Building the Kantorovich potential of six electrons on 13 sites of a square lattice

A finite lattice model has six electrons, at most one per site. The sites are A (0,0), B (1,0), C (2,0), D (0,1), E (1,1), F (2,1), G (3,1), H (0,2), J (1,2), K (2,2), L (0,3), M (1,3), P (2,3):

  A B C
  D E F G
  H J K
  L M P

The gate-screened pair energy 120(1/r − 1/√(r² + 36)) is rounded to w = 100, 65, 41, 35, 24, 22, 20, 16 at squared distances r² = 1, 2, 4, 5, 8, 9, 10, 13. The mean occupations are ρ = A 0.95, B 0.75, C 0.45, D 0.75, E 0.6, F 0.4, G 0.25, H 0.45, J 0.4, K 0.3, L 0.25, M 0.25, P 0.2. A plan is a mixture of configurations (lists of occupied sites) with these means, and V is the least mean repulsion of any plan. No quantum state with these occupations has less.

The pair energies are
    B   C   D   E   F   G   H   J   K   L   M   P
A 100  41 100  65  35  20  41  35  24  22  20  16
B     100  65 100  65  35  35  41  35  20  22  20
C          35  65 100  65  24  35  41  16  20  22
D             100  41  22 100  65  35  41  35  24
E                 100  41  65 100  65  35  41  35
F                     100  35  65 100  24  35  41
G                          20  35  65  16  24  35
H                             100  41 100  65  35
J                                 100  65 100  65
K                                      35  65 100
L                                         100  41
M                                             100

Given any potential u on the sites, call a configuration's repulsion minus its sum of u its net energy. If c is the lowest of the 1716 net energies, averaging gives V ≥ c + Σ u_i ρ_i. Start from the Hartree potential Σ_{j≠i} w_ij ρ_j, rounded: u = A 280, B 341, C 286, D 347, E 406, F 337, G 215, H 310, J 353, K 292, L 223, M 249, P 211. The lowest is ACEHKM, with c = 683 − 280 − 286 − 406 − 310 − 292 − 249 = −1140, so V ≥ −1140 + 1871.35 = 731.35.

If every lowest configuration has at most k electrons in a set S, but ρ(S) > k, raising u on S by δ gains δ(ρ(S) − k), until a fuller configuration ties. Each step scans many sets for an S with a large gain. It lists the configurations that are lowest, then one that ties with them soonest and its present net energy.
1. S = ABDH has ρ = 2.9 but gets 2 from ACEHKM. ABEGHM has 3 there, at 694 − 280 − 341 − 406 − 215 − 310 − 249 = −1107, so δ = 33. Now u = (313, 374, 286, 380, 406, 337, 215, 343, 353, 292, 223, 249, 211), c = −1206, V ≥ 761.05.
2. S = ABCDE has ρ = 3.5 but gets 3 from ABEGHM, ACEHKM, BCDHKM. ACDEKL has 4 there, at 720 − 313 − 286 − 380 − 406 − 292 − 223 = −1180, so δ = 26. Now u = (339, 400, 312, 406, 432, 337, 215, 343, 353, 292, 223, 249, 211), c = −1284, V ≥ 774.05.
3. S = ABCDEFGJ has ρ = 4.55 but gets at most 4 from ABEGHM, ACDEKL, ACEHKM, BCDHKM. ABDFJL has 5 there, at 784 − 339 − 400 − 406 − 337 − 353 − 223 = −1274, so δ = 10. Now u = (349, 410, 322, 416, 442, 347, 225, 343, 363, 292, 223, 249, 211), c = −1324, V ≥ 779.55.
4. S = ABCDEFG has ρ = 4.15 but gets 4 from ABDFJL, ABEGHM, ACDEKL. ACDEGM has 5 there, at 694 − 349 − 322 − 416 − 442 − 225 − 249 = −1309, so δ = 15. Now u = (364, 425, 337, 431, 457, 362, 240, 343, 363, 292, 223, 249, 211), c = −1384, V ≥ 781.8.
5. S = ABCGJKP has ρ = 3.3 but gets 3 from ABDFJL, ABEGHM, ACDEGM, ACDEKL. ABDFJP has 4 there, at 778 − 364 − 425 − 431 − 362 − 363 − 211 = −1378, so δ = 6. Now u = (370, 431, 343, 431, 457, 362, 246, 343, 369, 298, 223, 249, 217), c = −1402, V ≥ 783.6.
6. S = BCDEHJ has ρ = 3.4 but gets 3 from ABDFJL, ABDFJP, ABEGHM, ACDEGM, ACDEKL. ABCEHK has 4 there, at 842 − 370 − 431 − 343 − 457 − 343 − 298 = −1400, so δ = 2. Now u = (370, 433, 345, 433, 459, 362, 246, 345, 371, 298, 223, 249, 217), c = −1408, V ≥ 784.4.
7. S = ABDE has ρ = 3.05 but gets 3 from ABCEHK, ABDFJL, ABDFJP, ABEGHM, ACDEGM, ACDEHK, ACDEKL. ABDEGM has 4 there, at 790 − 370 − 433 − 433 − 459 − 246 − 249 = −1400, so δ = 8. Now u = (378, 441, 345, 441, 467, 362, 246, 345, 371, 298, 223, 249, 217), c = −1432, V ≥ 784.8.
8. S = BCDFGH has ρ = 3.05 but gets at most 3 from ABCEHK, ABDEGM, ABDFJL, ABDFJP, ABEGHM, ACDEGM, ACDEHK, ACDEKL. ABCDHK has 4 there, at 817 − 378 − 441 − 345 − 441 − 345 − 298 = −1431, so δ = 1. Now u = (378, 442, 346, 442, 467, 363, 247, 346, 371, 298, 223, 249, 217), c = −1435, V ≥ 784.85.

The lowest configurations can now be mixed into ρ, and such a plan attains the bound:
probability | configuration | repulsion | sum of u
0.25 | ABDFJL | 784 | 2219
0.15 | ABCEHK | 842 | 2277
0.15 | ABDFJP | 778 | 2213
0.15 | ACDEHK | 842 | 2277
0.1 | ABEGHM | 694 | 2129
0.1 | ACDEGM | 694 | 2129
0.05 | ABDEGM | 790 | 2225
0.05 | BCDEHP | 825 | 2260
Hence V = 0.25·784 + 0.15·842 + 0.15·778 + 0.15·842 + 0.1·694 + 0.1·694 + 0.05·790 + 0.05·825 = 784.85, which is 150.5 below the mean field, Σ_{i<j} w_ij ρ_i ρ_j = 935.35. Relative to that 150.5, the gap was 36% initially, 7.2% after step 2, 2.0% after step 4, 0.30% after step 6 and 0.033% after step 7.

A state with this density exceeds V by its mean net energy above c. The next configurations are ABEGHP (1 above), ACDEKL (1 above), ABCDGJ (3 above), ABCDJP (3 above), ABCEHP (3 above) and BCDEKL (5 above). So any state with this density, quantum or classical, whose repulsion is at most 784.95 has at least 90% of its probability on the eleven lowest ones.